A one-dimensional cluster A₄B with contact forces

The real line holds four bosons A of mass 1 and one particle B of mass 3. H = Σpᵢ²/2mᵢ + Σgᵢⱼδ(xᵢ − xⱼ) over ten pairs (ħ = 1), where g(AA) = 0 and g(AB) = −1. Is A₄B stable, and where is the bottom E of its spectrum?

Decimal bounds, including those on the margin of stability, are rounded outwards (lower ones down, upper ones up). Percentages come from the printed bounds.

A pair of reduced mass μ has the cusp exp(−κ|x|), with κ = −μg: κ(AA) = 0 × 1/2 = 0 and κ(AB) = 1 × 3/4 = 3/4. So AB is bound at −½ × 3/4 × 1 = −3/8.

Hall–Post: the internal kinetic energy is the sum of the pairs' relative ones with weights (mᵢ + mⱼ)/7, and each weight divides that pair's energy. That gives E ≥ −4 × (3/8)/(4/7) = −21/8 = −2.6250.

Barta: E is at least the least Hψ/ψ of any positive ψ. The product ψ of the ten cusps cancels every δ, and decays in each gap at the rate a = Σκ of the pairs spanning it. With vᵢ = −∂ᵢ ln ψ/mᵢ, the three orderings up to reflection have
ordering | a | v | Hψ/ψ = −Σ½mv² | probability
AAAAB | 3/4, 3/2, 9/4, 3 | −3/4, −3/4, −3/4, −3/4, 1 | −9/32 − 9/32 − 9/32 − 9/32 − 3/2 = −21/8 | 1/8
AAABA | 3/4, 3/2, 9/4, 3/4 | −3/4, −3/4, −3/4, 1/2, 3/4 | −9/32 − 9/32 − 9/32 − 3/8 − 9/32 = −3/2 | 1/2
AABAA | 3/4, 3/2, 3/2, 3/4 | −3/4, −3/4, 0, 3/4, 3/4 | −9/32 − 9/32 − 9/32 − 9/32 = −9/8 | 3/8
The least value, in AAAAB, proves E ≥ −21/8 = −2.6250. The probabilities go as 1/Πa, halved for AABAA with no separate mirror image, and averaging gives E ≤ −3/2 = −1.5000.

The v need not be a gradient. Squaring ∂ᵢ + mᵢvᵢ proves E ≥ −max Σ½mv² whenever the separation speeds of two neighbours, before and after their exchange, add up to at least −2g: 0 for AA and 2 for AB. The optimum rounds to this, with v reversed and negated in mirror images.
ordering | v | Σ½mv²
AAAAB | −0.58, −0.58, −0.58, −0.58, 0.77 | 1.56215
AAABA | −0.73, −0.73, −0.73, 0.39, 1.04 | 1.5683
AABAA | −0.88, −0.88, 0, 0.88, 0.88 | 1.5488
In AAABA, for instance, AA has 2 × 0 = 0, AB has 1.12 + 0.88 = 2 with AABAA and BA has 0.65 + 1.35 = 2 with AAAAB. Hence E ≥ −1.5683.

For an upper bound, let the rate in a gap depend freely on the two groups that it separates: a = 0.84 for A–A₃B, 2.7 for B–A₄, 1.6 for A₂–A₂B and 2.2 for AB–A₃.
ordering | probability | v | Σ½mv² | contacts Σga
AAAAB | 0.1557 | −0.84, −0.76, −0.6, −0.5, 0.9 | 2.162 | −2.7
AAABA | 0.5003 | −0.84, −0.76, −0.6, 34/75, 0.84 | 1.483 | −2.2 − 0.84 = −3.04
AABAA | 0.3440 | −0.84, −0.76, 0, 0.76, 0.84 | 1.283 | −1.6 − 1.6 = −3.2
The unrounded entries give E ≤ −1.5223, and sums of 3, 8 and 24 such functions, with identical particles told apart and then symmetrized, give −1.5315, −1.5351 and −1.5367 (7.5 s).

Against E ≤ −1.5367, relative gaps are 71% for Hall–Post, 71% for Barta and 1.6% for the unrounded v, whose bound is −1.5611 (8 ms). Uncertified, the optimum's multipliers (and the trial state) give probability 0.483 (0.493) to AAABA, 0.300 (0.328) to AABAA and 0.217 (0.179) to AAAAB, while ⟨δ⟩ is 0.39 (0.41) for AA and 0.78 (0.77) for AB.

The same bound on the fragments gives thresholds of at least −1.1582 for A + A₃B, at least −0.7621 for A₂ + A₂B, −3/8 for AB + A₃ and 0 for B + A₄. So A₄B is stable, by at least 0.3785, or about 25% of |E|.